A static Holstein distortion of the Hubbard model on the cross-linked ladder at n = 1

Spin-½ electrons move on an infinite one-dimensional lattice with sites A, B, C and D in each cell. Each cell's bonds, with the far end's cell offset in brackets, are of three types:
  α (legs): A–C, B–D, C–A(1), D–B(1), with t = 1
  β (rungs): A–B, C–D, with t = 0.7
  γ (diagonals): A–D, B–C, C–B(1), D–A(1), with t = 0.25
Each site has five bonds.

  H = −Σ_bonds t T_ij + Σ_sites U d_i,

with T_ij = Σ_σ (c†_iσ c_jσ + h.c.), n_i = n_i↑ + n_i↓ and d_i = n_i↑ n_i↓. Here U = 5. There is n = 1 electron per site, and e is the ground-state energy per site. A static distortion adds u n_i to H on A and B, and subtracts it on C and D, at an elastic cost Ku² per site, with |u| ≤ 4. For which K does the minimum of Φ = e(u) + Ku² provably lie at u ≠ 0, and where?

Bounds on e, Φ and |u| are rounded outwards (lower ones down, upper ones up), and the limits on K down. Gaps come from the printed numbers.

Lower bounds come from Anderson's argument. In a symmetry-averaged state equivalent terms have equal means, so one cell of H − μ Σ n_i has the same mean as any cluster operator h with the same total coefficient for each type of term. That mean is at least the lowest level of h over all particle numbers. All sites are equivalent. At u ≠ 0 only the symmetries that keep the distortion count, so some types split. The coefficients are optimized on the sites A0 B0 C0 D0, and then on A0 B0 C0 D0 A1 B1 C1 D1, there with T_ij and S_i·S_j allowed on further pairs (S_i the spin at i), in 7 s a point. Sites are named by position, so B1 is site B of cell 1. Upper bounds are from matrix-product states of bond dimension up to 56. The gap between the two is given relative to the energy 0.539 that the undistorted trial state gains over uncorrelated sites, filled at random so as to minimize just the on-site terms. At u = 0 these have energy 0.

At u = 0, with sites numbered from 1 as listed, the coefficients on four sites, at μ = 0.87, round to
  h = −4(T_13 + T_24)/2 − 1.4(T_12 + T_34)/2 − (T_14 + T_23)/2 + 20(d_1 + d_2 + d_3 + d_4)/4 − 3.48(n_1 + n_2 + n_3 + n_4)/4.
With 0, 1, 2, … electrons the lowest levels are about 0.00, −4.07, −7.35, −7.953, −7.961, −3.78, 0.70, 6.71, 13.04. The proved minimum gives e ≥ [−7.9607 + 0.87 × 4]/4 ≥ −1.121.

At u = 2, the coefficients on four sites, at μ = 1.165, round to
  h = −4(T_13 + T_24)/2 − 0.7 T_12 − 0.7 T_34 − (T_14 + T_23)/2 + 10(d_1 + d_2)/2 + 10(d_3 + d_4)/2 + 1.67(n_1 + n_2)/2 − 6.33(n_3 + n_4)/2.
The levels are about 0.00, −5.07, −9.15, −10.276, −10.277, −6.68, −2.78, 3.64, 10.68. The proved minimum gives e ≥ [−10.2771 + 1.165 × 4]/4 ≥ −1.405.

The table's other lower bounds, including all those on 8 sites, come from separate certificates that are not shown. Unless stated otherwise, what follows uses the better lower bound in each row.
u | lower bound, 4 sites | lower bound, 8 sites | upper bound | gap
0 | −1.121 | −0.611 | −0.539 | 13%
0.25 | −1.125 | −0.615 | – | –
0.5 | −1.137 | −0.625 | −0.550 | 14%
1 | −1.186 | −0.669 | −0.586 | 15%
1.5 | −1.274 | −0.750 | −0.656 | 17%
2 | −1.405 | −0.880 | −0.781 | 18%
2.5 | −1.586 | −1.073 | −0.983 | 17%
3 | −1.820 | −1.337 | −1.275 | 12%
4 | −2.435 | −2.037 | – | –

The lattice distorts if some trial state has Φ below the lower bound at u = 0:
  u = 0.5: −0.550 is too high
  u = 1: −0.586 is too high
  u = 1.5: (−0.611 + 0.656)/1.5² proves it for K < 0.020
  u = 2: (−0.611 + 0.781)/2² proves it for K < 0.042
  u = 2.5: (−0.611 + 0.983)/2.5² proves it for K < 0.059
  u = 3: (−0.611 + 1.275)/3² proves it for K < 0.073
So u ≠ 0 for every K < 0.073. The bound from four sites would reach K < 0.017. If the trial energy at u = 0 were exact, the limit would be 0.081.

A symmetry reverses u, and e is concave in u since H is linear in it. So between grid points e lies above the chords of the lower bounds. At K = 0.059 the best trial state has Φ ≤ −1.275 + 0.059 × 3² ≤ −0.744.
range of u | slope of the chord | Φ is at least | verdict
0 to 0.25 | −0.016 | −0.613 | excluded
0.25 to 0.5 | −0.04 | −0.612 | excluded
0.5 to 1 | −0.088 | −0.614 | excluded
1 to 1.5 | −0.162 | −0.619 | excluded
1.5 to 2 | −0.26 | −0.644 | excluded
2 to 2.5 | −0.386 | −0.705 | excluded
2.5 to 3 | −0.528 | −0.806 | possible
3 to 4 | −0.7 | −1.093 | possible
Solving for the crossings, and rounding outwards, leaves 2.67 ≤ |u| ≤ 4.

At K = 0.041, u = 3 gives Φ ≤ −0.906, which leaves 2.78 ≤ |u| ≤ 4. At K = 0.1, u = 0 gives Φ ≤ −0.539, which leaves |u| ≤ 1.39. At K = 0.4, u = 0 gives Φ ≤ −0.539, which leaves |u| ≤ 0.46.